Effective mass along ∇x from the ground state's density, in a body-centred tetragonal lattice with space group I4cm

In the infinite continuum, H = −∇² + (∇²√ρ)/√ρ has ground state √ρ, where

ρ = 1 − 0.3 C₁ − 0.25 C₂
C₁ = sin 2z
C₂ = sin 2x sin y sin z − sin x sin 2y sin z

The coordinates are the phases of the reciprocal basis vectors, in which ∇² = ∂x² + ∂y² + 1.5∂z². For small k along ∇x the lowest band is φ|k|². Bound φ = m/m*, which is also a mean-field condensate's superfluid fraction at this density.

Bounds are rounded outwards (lower ones down, upper ones up). Percentages come from the printed numbers.

For periodic u, the state √ρ exp(iκ(x + u)) has energy κ²J, where J = ⟨ρ|∇(x + u)|²⟩ is a mean over the cell. The best u is exact to order κ², so φ = min J. Subdividing the cell proves 0.4 ≤ ρ ≤ 1.6, so φ ≥ 0.4. By Cauchy–Schwarz, any conserved current also gives a lower bound. A uniform one gives φ ≥ 1/⟨1/ρ⟩ ≥ 0.93, and straight streamlines (Leggett) the mean of each line's harmonic mean, φ ≥ 0.98. At fixed x, ρ averages to 1, so no u(x) improves on φ ≤ 1.

Any u has a residual r = ∇·ρ∇(x + u), and correcting it would lower J by exactly ⟨r (−∇·ρ∇)⁻¹ r⟩. Replacing ρ there by its extremes puts the minimum between J − R/0.4 and J − R/1.6, where R = ⟨r (−∇²)⁻¹ r⟩. These 22 waves are needed, with −∇²f = tf:

wave | t | mean square
f₁ = cos 2x sin y sin z | 6.5 | 1/8
f₂ = cos x sin 2y sin z | 6.5 | 1/8
f₃ = sin x cos y | 2 | 1/4
f₄ = sin 2x | 4 | 1/2
f₅ = cos 2x sin y cos z | 6.5 | 1/8
f₆ = cos x sin 2y cos z | 6.5 | 1/8
f₇ = sin x cos y cos 2z | 8 | 1/8
f₈ = sin 3x cos y | 10 | 1/4
f₉ = sin 2x cos 2z | 10 | 1/4
f₁₀ = sin x cos 3y | 10 | 1/4
f₁₁ = sin 4x | 16 | 1/2
f₁₂ = sin 3x cos y cos 2z | 16 | 1/8
f₁₃ = sin x cos 3y cos 2z | 16 | 1/8
f₁₄ = sin 3x cos 3y | 18 | 1/4
f₁₅ = cos 2x sin y cos 3z | 18.5 | 1/8
f₁₆ = cos x sin 2y cos 3z | 18.5 | 1/8
f₁₇ = sin 4x cos 2y | 20 | 1/4
f₁₈ = sin 2x cos 4y | 20 | 1/4
f₁₉ = sin 4x cos 2z | 22 | 1/4
f₂₀ = sin 3x cos 3y cos 2z | 24 | 1/8
f₂₁ = sin 4x cos 2y cos 2z | 26 | 1/8
f₂₂ = sin 2x cos 4y cos 2z | 26 | 1/8

∇x·∇C₁ = 0 and ∇x·∇C₂ = 2 f₁ − f₂. So u = 0 has r = −0.5 f₁ + 0.25 f₂ and R = 0.5²×(1/8)/6.5 + 0.25²×(1/8)/6.5 ≈ 0.006010, giving 0.9849 ≤ φ ≤ 0.9963. Next vary u in f₁ and f₂.

−∇·(C₁∇f₁) = (7/4) f₅ − (19/4) f₁₅
−∇·(C₂∇f₁) = (1/8) f₃ − (1/2) f₇ − (5/8) f₈ − (5/8) f₁₀ + f₁₁ + f₁₂ + f₁₃ + (9/8) f₁₄ − (5/4) f₁₇ − (11/8) f₁₉ − (3/2) f₂₀ + (13/8) f₂₁
−∇·(C₁∇f₂) = (7/4) f₆ − (19/4) f₁₆
−∇·(C₂∇f₂) = (1/8) f₃ − (1/4) f₄ − (1/2) f₇ + (5/8) f₈ + (5/8) f₉ − (5/8) f₁₀ − f₁₂ + f₁₃ − (9/8) f₁₄ + (5/4) f₁₈ + (3/2) f₂₀ − (13/8) f₂₂

With coefficients c₁ and c₂, J = 1 + 0.125 c₁ − 0.0625 c₂ + 0.8125 c₁² + 0.8125 c₂². Near its minimum, u = −0.077 f₁ + 0.038 f₂ has J ≈ 0.993991 and
r = 0.0005 f₁ + 0.003 f₂ − 0.00121875 f₃ − 0.002375 f₄ − 0.040425 f₅ + 0.01995 f₆ + 0.004875 f₇ + 0.01796875 f₈ + 0.0059375 f₉ + 0.00609375 f₁₀ − 0.01925 f₁₁ − 0.02875 f₁₂ − 0.00975 f₁₃ − 0.03234375 f₁₄ + 0.109725 f₁₅ − 0.05415 f₁₆ + 0.0240625 f₁₇ + 0.011875 f₁₈ + 0.02646875 f₁₉ + 0.043125 f₂₀ − 0.03128125 f₂₁ − 0.0154375 f₂₂.
Then R ≈ 0.000217 (its largest parts being 37% from f₁₅, 14% from f₅ and 9.1% from f₁₆), so 0.99344 ≤ φ ≤ 0.99386. The best u has the symmetry of ∇x·∇ρ, and all such waves up to a cutoff give:

symmetrized waves in u | J ≤ | φ ≥ | φ ≤ | width/(1 − φ) | time
8 with t ≤ 6.5 | 0.99396 | 0.99349 | 0.99384 | 5.6% | 1 ms
19 with t ≤ 14 | 0.99394 | 0.99350 | 0.99384 | 5.4% | 9 ms
43 with t ≤ 22 | 0.993778 | 0.993714 | 0.993762 | 0.77% | 1 ms
103 with t ≤ 38.5 | 0.993756 | 0.993741 | 0.993752 | 0.18% | 5 ms
227 with t ≤ 64 | 0.99374923 | 0.99374858 | 0.99374907 | 0.0078% | 13 ms
484 with t ≤ 106 | 0.99374894 | 0.99374890 | 0.99374893 | 0.00048% | 58 ms

So 1.00629039 ≤ m*/m ≤ 1.00629043. Second order in ρ − 1 gives 1 − 0.006010, which is provably too high, by about 3.9% of 1 − φ. Along ∇z, φ lies in [0.94959, 0.94960], so that direction is heavier.

Changing the modulation gives:

ρ | second order | certified φ
1 − 0.15 C₁ − 0.125 C₂ | 0.99850 | [0.99848, 0.99849]
1 − 0.25 C₂ | 0.99399 | [0.99390, 0.99391]
1 − 0.3 C₁ | 1 | 1